Consistent marginals for the spin-½ XX J₁–J₂ chain with off-diagonal exchange and a three-spin term

Each site n ∈ ℤ has a spin Sₙ of length ½ (ħ = 1), and

H = Σₙ [SˣₙSˣₙ₊₁ + SʸₙSʸₙ₊₁ + 0.5 (SˣₙSˣₙ₊₂ + SʸₙSʸₙ₊₂) + SᶻₙSˣₙ₊₁ + SˣₙSᶻₙ₊₁ + SˣₙSᶻₙ₊₁Sˣₙ₊₂ + SʸₙSᶻₙ₊₁Sʸₙ₊₂].

Bound the ground-state energy per site, e, by requiring a cluster's density matrix to look translation invariant.

Gaps and percentages come from the printed, rounded numbers, unless stated otherwise.

On S₁S₂S₃, sharing each term equally among its copies gives

K = (1/2) (Sˣ₁Sˣ₂ + Sʸ₁Sʸ₂ + Sˣ₂Sˣ₃ + Sʸ₂Sʸ₃ + Sˣ₁Sˣ₃ + Sʸ₁Sʸ₃ + Sᶻ₁Sˣ₂ + Sˣ₁Sᶻ₂ + Sᶻ₂Sˣ₃ + Sˣ₂Sᶻ₃) + Sˣ₁Sᶻ₂Sˣ₃ + Sʸ₁Sᶻ₂Sʸ₃,

whose translates add up to H. The lowest of the 8 levels of K is −0.5. So e ≥ −0.5 (bounds are verified and rounded outwards). Averaged over translations, the true state has the same reduced density matrix (marginal) on S₁S₂ and S₂S₃, and minimizing ⟨K⟩ under that condition raises the bound to −0.4197. To see what matters, each row below requires one more operator to have the same mean on all its copies in the cluster. Each was picked for its gain and simplicity, from up to 13 tried at that step.

operator | copies' means in the previous optimal density matrix | e ≥ | part of the full gain so far
Sᶻₙ | 0.00, 0.50, 0.00 | −0.4493 | 63%
Sˣₙ | 0.18, −0.15, 0.18 | −0.4200 | 99.6%

The multipliers of these conditions add terms that cancel between translates. Rounded, they give the certificate

K′ = 0.5 (Sˣ₁Sˣ₂ + Sʸ₁Sʸ₂) + 0.5 (Sˣ₂Sˣ₃ + Sʸ₂Sʸ₃) + 0.5 (Sˣ₁Sˣ₃ + Sʸ₁Sʸ₃) + 0.5 (Sᶻ₁Sˣ₂ + Sˣ₁Sᶻ₂) + 0.5 (Sᶻ₂Sˣ₃ + Sˣ₂Sᶻ₃) + Sˣ₁Sᶻ₂Sˣ₃ + Sʸ₁Sᶻ₂Sʸ₃ − 0.1 Sᶻ₁ + 0.2 Sᶻ₂ − 0.1 Sᶻ₃ + 0.08 Sˣ₁ − 0.16 Sˣ₂ + 0.08 Sˣ₃.

The lowest of the 8 levels of K′ is −0.4209. So e ≥ −0.4209. The last row's −0.4200 uses the multipliers before rounding, and the full −0.4197 uses all the conditions, in separate certificates.

On S₁…S₄, equal shares give −0.3932, and equal marginals on S₁S₂S₃ and S₂S₃S₄ give −0.3639.

operator | copies' means in the previous optimal density matrix | e ≥ | part of the full gain so far | lost if only this row is dropped (from unrounded values)
SᶻₙSˣₙ₊₁ | −0.13, 0.07, −0.06 | −0.3827 | 36% | 6%
Sᶻₙ | −0.11, 0.20, 0.27, −0.17 | −0.3706 | 77% | 21%
SʸₙSʸₙ₊₁ | −0.17, 0.01, −0.04 | −0.3657 | 94% | 15%
SᶻₙSˣₙ₊₁ + SˣₙSᶻₙ₊₁ | −0.159, −0.103, −0.169 | −0.3644 | 98% | 4%

Rounded, the multipliers of these conditions give

K″ = 0.33 (Sˣ₁Sˣ₂ + Sʸ₁Sʸ₂) + 0.34 (Sˣ₂Sˣ₃ + Sʸ₂Sʸ₃) + 0.33 (Sˣ₃Sˣ₄ + Sʸ₃Sʸ₄) + 0.25 (Sˣ₁Sˣ₃ + Sʸ₁Sʸ₃) + 0.25 (Sˣ₂Sˣ₄ + Sʸ₂Sʸ₄) + 0.32 (Sᶻ₁Sˣ₂ + Sˣ₁Sᶻ₂) + 0.4 (Sᶻ₂Sˣ₃ + Sˣ₂Sᶻ₃) + 0.28 (Sᶻ₃Sˣ₄ + Sˣ₃Sᶻ₄) + 0.5 (Sˣ₁Sᶻ₂Sˣ₃ + Sʸ₁Sᶻ₂Sʸ₃) + 0.5 (Sˣ₂Sᶻ₃Sˣ₄ + Sʸ₂Sᶻ₃Sʸ₄) − 0.04 Sᶻ₁Sˣ₂ + 0.04 Sᶻ₃Sˣ₄ − 0.02 Sᶻ₁ + 0.02 Sᶻ₂ + 0.02 Sᶻ₃ − 0.02 Sᶻ₄ − 0.03 Sʸ₁Sʸ₂ + 0.06 Sʸ₂Sʸ₃ − 0.03 Sʸ₃Sʸ₄.

The lowest of the 16 levels of K″ is −0.3651. So e ≥ −0.3651. The last row's −0.3644 uses the multipliers before rounding, and the full −0.3639 uses all the conditions, in separate certificates.

Matrix-product states of bond dimension χ give e ≤ −0.3503 (χ = 2) and −0.3514 (χ = 4 to 32). The best product state found has −0.3391, so the correlation energy is about 0.0123. The table's three lower bounds impose no condition, equal means for the terms of H, and equal marginals. The gap from the third to −0.3514 is given relative to the correlation energy.

cluster | states | no condition | terms of H | marginals | gap | time
S₁S₂S₃ | 8 | −0.5 | −0.5 | −0.4197 | 555% | 0.3 s
S₁…S₄ | 16 | −0.3932 | −0.3704 | −0.3639 | 102% | 0.02 s
S₁…S₅ | 32 | −0.386 | −0.363 | −0.3570 | 46% | 0.03 s
S₁…S₆ | 64 | −0.370 | −0.3578 | −0.3567 | 43% | 0.1 s
S₁…S₇ | 128 | −0.3611 | −0.3547 | −0.3531 | 14% | 3 s

Hence −0.3531 ≤ e ≤ −0.3514. The lower bound comes from the marginals on S₁…S₇, by a separate certificate that is not printed. On S₁…S₇, operators outside H close 48% of the gap left at −0.3547.

uncertified mean | optimum on 3 spins | on 7 | trial state
SˣₙSˣₙ₊₁ + SʸₙSʸₙ₊₁ | −0.150 | −0.197 | −0.193
SˣₙSˣₙ₊₂ + SʸₙSʸₙ₊₂ | 0.001 | 0.154 | 0.151
SᶻₙSˣₙ₊₁ + SˣₙSᶻₙ₊₁ | −0.121 | −0.187 | −0.191
SˣₙSᶻₙ₊₁Sˣₙ₊₂ + SʸₙSᶻₙ₊₁Sʸₙ₊₂ | −0.150 | −0.047 | −0.042
Sᶻₙ | −0.001 | −0.105 | −0.099
Sˣₙ | 0.083 | 0.077 | 0.074

The optimum has entropy 0.90 bits on S₁S₂S₃ but 1.59 on S₁S₂, a drop that no translation-invariant state can have. On S₁…S₇ the drop is 0.27 bits.

With coefficient g on O = SˣₙSᶻₙ₊₁Sˣₙ₊₂ + SʸₙSᶻₙ₊₁Sʸₙ₊₂, equal marginals within S₁…S₆ and freshly optimized trial states with χ ≤ 16 give:

g | e ≥ | e ≤ | product state | gap | ⟨O⟩ at the optimum | in the trial state
0.25 | −0.33092 | −0.33029 | −0.32150 | 7.2% | −0.007 | −0.012
0.5 | −0.3361 | −0.3347 | −0.3253 | 15% | −0.030 | −0.023
1 | −0.3567 | −0.3514 | −0.3391 | 43% | −0.051 | −0.042
1.5 | −0.393 | −0.380 | −0.359 | 62% | −0.113 | −0.087
2 | −0.457 | −0.432 | −0.382 | 50% | −0.139 | −0.116